Certifying the spin gap of a C₉H₇ anion with one triangle and one pentagon in the Hubbard model

The neutral parent is C₉H₇, with the SMILES [CH2]C1=CC(=C)C2=C1C2=C. Its nine carbons, numbered in that order, have one π orbital each, and the 10 bonds are 1–2–3–4–5, 6–7–8–9, 2–7, 4–6 and 6–8. The Hamiltonian is H = −t Σ hᵢⱼ + U Σ nᵢ↑nᵢ↓, where hᵢⱼ = Σσ (c†ᵢσ cⱼσ + h.c.) hops along a bond. Here t = 1 and U = 1.5, so energies are in units of t.

For 10 π electrons in this finite lattice model, E(S) is the lowest energy with total spin S. Which spin lies lowest, and by how much?

Bounds are rounded outwards (lower ones down, upper ones up). Gaps and percentages come from the rounded numbers.

The Hückel levels are −2.597, −1.493, −1.247, −0.284, 0, 0.445, 1.334, 1.802 and 2.041, so 10 free electrons close a shell below a gap of 0.445. Atom by atom, the frontier orbitals are (0.58, 0, −0.58, 0, 0.58, 0, 0, 0, 0) at 0 and (0.52, −0.23, 0, 0.23, −0.52, 0.42, −0.42, 0, 0) at 0.445. The table has the first four of the five possible spins.

S | multiplets | free electrons | E(S) ≤ (Lanczos vector)
0 | 5,292 | −11.24 | −7.372
1 | 7,560 | −10.80 | −7.226
2 | 2,700 | −9.18 | −6.066
3 | 315 | −6.13 | −3.661

The trial states suggest Δ = E(1) − E(0) ≈ 0.146, but a positive lower bound on Δ needs a lower bound on E(1) above −7.372. We minimize ⟨H⟩ over moments for which ⟨A†B⟩ is a positive semidefinite matrix, and verify the dual solution in interval arithmetic. The sector enters as ⟨A†Z⟩ = 0 for Z = Σnᵢ − 10 and the total Sᶻ − S and S⁺, which annihilate a multiplet's top state. Moments are averaged over the symmetry (1↔5, 2↔4, 6↔7). Rung 0 draws A and B from 1, cᵢσ, nᵢ, nᵢ↑nᵢ↓, cᵢ↑cᵢ↓ and the spins Sᵢ, and each later rung adds a family, all together with adjoints, spin-rotated images and i ↔ j.

rung | added | moments | seconds | E(0) ≥ | E(1) ≥ | Δ ≥ | Δ ≤
0 | – | 156 and 282 | 0.2 | −9.665 | −9.282 | −1.910 | 2.439
1 | nᵢ↓cᵢ↑ on the 9 atoms | 216 and 402 | 0.5 | −7.733 | −7.439 | −0.067 | 0.507
2 | Sᶻᵢcⱼ↑ + S⁻ᵢcⱼ↓ on the 10 bonds | 442 and 877 | 1.9 | −7.524 | −7.310 | 0.062 | 0.298
3 | Sᶻᵢcₖ↑ + S⁻ᵢcₖ↓ on the 13 pairs i, k two bonds apart | 931 and 1988 | 13 | −7.446 | −7.276 | 0.096 | 0.220
4 | c†ⱼ↓cᵢ↑cᵢ↓ on the 10 bonds | 1408 and 2997 | 28 | −7.437 | −7.267 | 0.105 | 0.211
5 | nᵢcⱼ↑ on the 10 bonds | 2008 and 4219 | 77 | −7.417 | −7.248 | 0.124 | 0.191

Rung 2 is the first to prove Δ > 0, and the last bracket is 46% as wide as the expected gap. For the other spins, rung 1 without the condition on S⁺ gives E(S) ≥ −6.259 for all S ≥ 2. So the ground state is a singlet, and these bounds put every other spin at least 0.124 higher. The differences of each rung's two lower bounds, 0.294, 0.214, 0.170, 0.170 and 0.169 from rung 1 on, are only estimates. At rung 3, a rotation-invariant mixture with only ⟨S²⟩ ≥ 2 has 931 moments and gives E(1) ≥ −7.447, a loss of 0.171. Keeping Sᶻ = 1 but dropping the condition on S⁺ gives −7.277, a loss of 0.001.

Some uncertified moments at rung 5, beside the symmetry-averaged trial states', are:

moment | S = 0, optimum | S = 0, trial | S = 1, optimum | S = 1, trial
⟨Sᶻ₁⟩ | 0.000 | 0.000 | 0.349 | 0.355
⟨Sᶻ₂⟩ | 0.000 | 0.000 | −0.010 | −0.013
⟨Sᶻ₃⟩ | 0.000 | 0.000 | 0.155 | 0.160
⟨Sᶻ₆⟩ | 0.000 | 0.000 | 0.087 | 0.086
⟨Sᶻ₈⟩ | 0.000 | 0.000 | 0.003 | 0.002
⟨Sᶻ₉⟩ | 0.000 | 0.000 | −0.009 | −0.017
⟨h₁₂⟩ | 1.213 | 1.219 | 1.044 | 1.041
⟨h₂₃⟩ | 1.110 | 1.121 | 1.095 | 1.099
⟨h₂₇⟩ | 0.902 | 0.879 | 1.043 | 1.044
⟨h₆₇⟩ | 1.246 | 1.300 | 0.997 | 1.008
⟨h₆₈⟩ | 0.748 | 0.739 | 0.768 | 0.764
⟨h₈₉⟩ | 1.597 | 1.610 | 1.573 | 1.587
electrons per orbital at −0.284 | 1.919 | 1.937 | 1.927 | 1.945
electrons per orbital at 0.000 | 1.740 | 1.799 | 1.019 | 1.007
electrons per orbital at 0.445 | 0.296 | 0.225 | 1.005 | 1.010
electrons per orbital at 1.334 | 0.058 | 0.055 | 0.064 | 0.056

For other values of U the first rungs give these lower bounds on Δ.

U | E(0) ≤ | E(1) ≤ | difference | rung 1 | rung 2 | rung 3
1 | −8.568 | −8.347 | 0.221 | 0.116 | 0.177 | 0.196
2 | −6.263 | −6.170 | 0.093 | −0.242 | −0.036 | 0.011
4 | −2.508 | −2.511 | −0.003 | −0.815 | −0.303 | −0.225
8 | 3.168 | 3.138 | −0.030 | −1.345 | −0.522 | −0.424
16 | 12.271 | 12.246 | −0.025 | −1.591 | −0.616 | −0.491